Effective mass along ∇x from the ground state's density, in a simple cubic lattice with space group Pn3̄

In the infinite continuum, H = −∇² + (∇²√ρ)/√ρ has ground state √ρ, where

ρ = 1 + 0.8 C₁ + 0.08 C₂
C₁ = cos x cos y cos z
C₂ = cos(3x + z) − cos(3x − z) + cyclic

For small k along ∇x the lowest band is φ|k|². Bound φ = m/m*, which is also a mean-field condensate's superfluid fraction at this density. “+ cyclic” adds the two images, under x → y → z → x, of all the terms before it in its sum.

Bounds and percentage ranges are rounded outwards (lower limits down, upper ones up). Percentages come from the printed numbers.

For periodic u, the state √ρ exp(iκ(x + u)) has energy κ²J, where J = ⟨ρ|∇(x + u)|²⟩ is a mean over the cell. The best u is exact to order κ², so φ = min J. Subdividing the cell proves 0.19 ≤ ρ ≤ 1.81, so φ ≥ 0.19. By Cauchy–Schwarz, any conserved current also gives a lower bound. A uniform one gives φ ≥ 1/⟨1/ρ⟩ ≥ 0.86, and straight streamlines (Leggett) the mean of each line's harmonic mean, φ ≥ 0.89. At fixed x, ρ averages to 1, so no u(x) improves on φ ≤ 1.

Any u has a residual r = ∇·ρ∇(x + u), and correcting it would lower J by exactly ⟨r (−∇·ρ∇)⁻¹ r⟩. Replacing ρ there by its extremes puts the minimum between J − R/0.19 and J − R/1.81, where R = ⟨r (−∇²)⁻¹ r⟩. These 24 waves are needed, with −∇²f = tf:

wave | t | mean square
f₁ = sin x cos y cos z | 3 | 1/8
f₂ = cos 3x sin z | 10 | 1/4
f₃ = cos x sin 3y | 10 | 1/4
f₄ = sin 2x | 4 | 1/2
f₅ = sin 2y cos z | 5 | 1/4
f₆ = sin 2x cos 2y | 8 | 1/4
f₇ = sin 2x cos 2z | 8 | 1/4
f₈ = cos 2x sin 2y cos z | 9 | 1/8
f₉ = cos 2x cos y sin 2z | 9 | 1/8
f₁₀ = sin x sin 2y sin 2z | 9 | 1/8
f₁₁ = sin 2x cos 2y cos 2z | 12 | 1/8
f₁₂ = cos 3x sin y cos 2z | 14 | 1/8
f₁₃ = sin 2x sin 3y sin z | 14 | 1/8
f₁₄ = cos x cos 2y sin 3z | 14 | 1/8
f₁₅ = sin 4y cos z | 17 | 1/4
f₁₆ = cos 4x cos y sin 2z | 21 | 1/8
f₁₇ = cos 2x sin 4y cos z | 21 | 1/8
f₁₈ = sin x sin 2y sin 4z | 21 | 1/8
f₁₉ = sin 4x sin 3y sin z | 26 | 1/8
f₂₀ = cos 3x sin y cos 4z | 26 | 1/8
f₂₁ = cos x cos 4y sin 3z | 26 | 1/8
f₂₂ = sin 6x | 36 | 1/2
f₂₃ = sin 6x cos 2z | 40 | 1/4
f₂₄ = sin 2x cos 6y | 40 | 1/4

∇x·∇C₁ = −f₁ and ∇x·∇C₂ = −6 f₂ − 2 f₃. So u = 0 has r = −0.8 f₁ − 0.48 f₂ − 0.16 f₃ and R = 0.8²×(1/8)/3 + 0.48²×(1/4)/10 + 0.16²×(1/4)/10 ≈ 0.03307, giving 0.825 ≤ φ ≤ 0.982, which gains nothing from below. Next vary u in f₁, f₂ and f₃.

−∇·(C₁∇f₁) = (1/4) f₄ + (1/2) f₆ + (1/2) f₇ + (3/4) f₁₁
−∇·(C₂∇f₁) = (1/2) f₅ + (1/2) f₈ − (1/2) f₉ − (1/2) f₁₀ − (5/2) f₁₅ + (7/2) f₁₆ + (7/2) f₁₇ − (7/2) f₁₈
−∇·(C₁∇f₂) = 2 f₉ + (7/2) f₁₆
−∇·(C₂∇f₂) = −7 f₁₂ + 7 f₁₃ − 13 f₁₉ + 13 f₂₀ − 9 f₂₂ + 10 f₂₃
−∇·(C₁∇f₃) = (3/2) f₅ + 2 f₈ + 3 f₁₅ + (7/2) f₁₇
−∇·(C₂∇f₃) = −f₄ − 7 f₁₃ − 7 f₁₄ − 13 f₁₉ + 13 f₂₁ + 10 f₂₄

With coefficients c₁, c₂ and c₃, J = 1 + 0.2 c₁ + 0.24 c₂ + 0.08 c₃ + 0.375 c₁² + 2.5 c₂² + 2.5 c₃². Near its minimum, u = −0.27 f₁ − 0.05 f₂ − 0.02 f₃ has J ≈ 0.96699 and
r = 0.01 f₁ + 0.02 f₂ + 0.04 f₃ + 0.0524 f₄ + 0.0348 f₅ + 0.108 f₆ + 0.108 f₇ + 0.0428 f₈ + 0.0692 f₉ − 0.0108 f₁₀ + 0.162 f₁₁ − 0.028 f₁₂ + 0.0168 f₁₃ − 0.0112 f₁₄ − 0.006 f₁₅ + 0.2156 f₁₆ + 0.1316 f₁₇ − 0.0756 f₁₈ − 0.0728 f₁₉ + 0.052 f₂₀ + 0.0208 f₂₁ − 0.036 f₂₂ + 0.04 f₂₃ + 0.016 f₂₄.
Then R ≈ 0.00205 (its largest parts being 18% from f₆, 18% from f₇ and 17% from f₄), so 0.9562 ≤ φ ≤ 0.9659. The best u has the symmetry of ∇x·∇ρ, and all such waves up to a cutoff give:

symmetrized waves in u | J ≤ | φ ≥ | φ ≤ | width/(1 − φ) | time
18 with t ≤ 10 | 0.9658 | 0.9610 | 0.9653 | 12% | 0.9 ms
41 with t ≤ 18 | 0.9653 | 0.9623 | 0.9650 | 7.6% | 1 ms
92 with t ≤ 32 | 0.96466 | 0.96424 | 0.96461 | 1.0% | 2 ms
204 with t ≤ 53 | 0.964553 | 0.964511 | 0.964549 | 0.11% | 3 ms
366 with t ≤ 78 | 0.9645430 | 0.9645356 | 0.9645422 | 0.019% | 8 ms

So 1.0367612 ≤ m*/m ≤ 1.0367684. Second order in ρ − 1 gives 1 − 0.03307, which is provably too high, by 6.7% to 6.8% of 1 − φ.

Changing the modulation gives:

ρ | second order | certified φ
1 + 0.4 C₁ + 0.04 C₂ | 0.9917 | [0.9916, 0.9917]
1 + 0.08 C₂ | 0.9936 | [0.9935, 0.9936]
1 + 0.8 C₁ | 0.9733 | [0.9716, 0.9717]